Two strictly correlated electrons in a double dot

In the continuous plane, the density ρ is a sum of normalized Gaussians ∝ exp(−a|r − R|²) with centres R on the z axis: weight 1.5 with a = 1 at z = 0 and weight 0.5 with a = 4 at z = 2.5. At distance d the two electrons repel with 1/d. V is the least mean repulsion of any plan, a joint distribution of their positions with density ρ.

Bounds on V are rounded outwards (lower ones down, upper ones up). Percentages come from the printed numbers.

Let s be the distance from the z axis. Each electron has ⟨z⟩ = 0.625, a variance of 1.58 in z, and ⟨s²⟩ = 0.406. The mean d² is at most 4(1.58 + 0.406), which would need a fixed centre of mass. As 1/d is falling and convex in d², V ≥ 0.354, which misses by 14% of V (in percentages, the best upper bound below stands for V). Independent electrons would repel by 1.02 (uncertified).

Putting them on opposite sides of the axis keeps ρ and maximizes d² = (z − z′)² + (s + s′)², which leaves a transport problem in the half-plane of (z, s). On a mesh, a plan that pairs cells gives an upper bound. A bilinear Kantorovich potential with u(r) + u(r′) ≤ 1/d everywhere gives V ≥ ∫ρu. Both allow for the curvature of 1/d, at most 2/d³, inside the cells, and for the density beyond the mesh.
cells | V ≥ | V ≤ | gap/V | time
18×6 | 0.375 | 0.419 | 11% | 0.2 s
30×10 | 0.4037 | 0.4137 | 2.4% | 0.5 s
48×16 | 0.40937 | 0.41230 | 0.71% | 3 s
72×24 | 0.41069 | 0.41183 | 0.28% | 22 s
108×36 | 0.41116 | 0.41164 | 0.12% | 210 s

Moving the dots, with their shapes fixed (72×24 cells):
centres | V ≥ | V ≤
0, 0.625 | 0.6112 | 0.6138
0, 1.25 | 0.5297 | 0.5317
0, 3.75 | 0.3530 | 0.3541

The rest is uncertified, from the finest mesh. For an electron at a given z, the table has the density per unit length, the mean number to its left, its partner's mean position and distance, u on and off the axis, and half the Hartree potential on the axis, which an independent partner would give. Only the potentials' slopes are comparable.
z | per length | number to the left | partner's z | distance | u, s = 0 | u, s = 0.5 | ½v_H
−1 | 0.31 | 0.12 | 0.9 | 2.1 | 0.204 | 0.182 | 0.93
−0.5 | 0.66 | 0.36 | 1.6 | 2.5 | 0.280 | 0.269 | 1.26
0 | 0.85 | 0.75 | 1.8 | 2.5 | 0.345 | 0.332 | 1.43
0.5 | 0.66 | 1.14 | −0.8 | 2.2 | 0.398 | 0.345 | 1.30
1 | 0.31 | 1.38 | −0.7 | 2.1 | 0.293 | 0.261 | 1.03
1.5 | 0.10 | 1.48 | −0.6 | 2.4 | 0.192 | 0.173 | 0.85
2 | 0.22 | 1.54 | −0.6 | 2.7 | 0.116 | 0.102 | 0.98
2.5 | 0.57 | 1.75 | −0.2 | 2.7 | 0.051 | 0.039 | 1.20
3 | 0.21 | 1.96 | 0.3 | 2.8 | −0.015 | −0.024 | 0.83

The plan has a correlation coefficient of −0.50 along the axis and −0.79 across it. Its mean d² is 6.181, against the limit of 7.94, and d has mean 2.468 and spread 0.30. With 1.44 electrons below z = 1.25, both lie on one side of it with probability 0.44; the least possible is 0.44, and independence gives 0.60.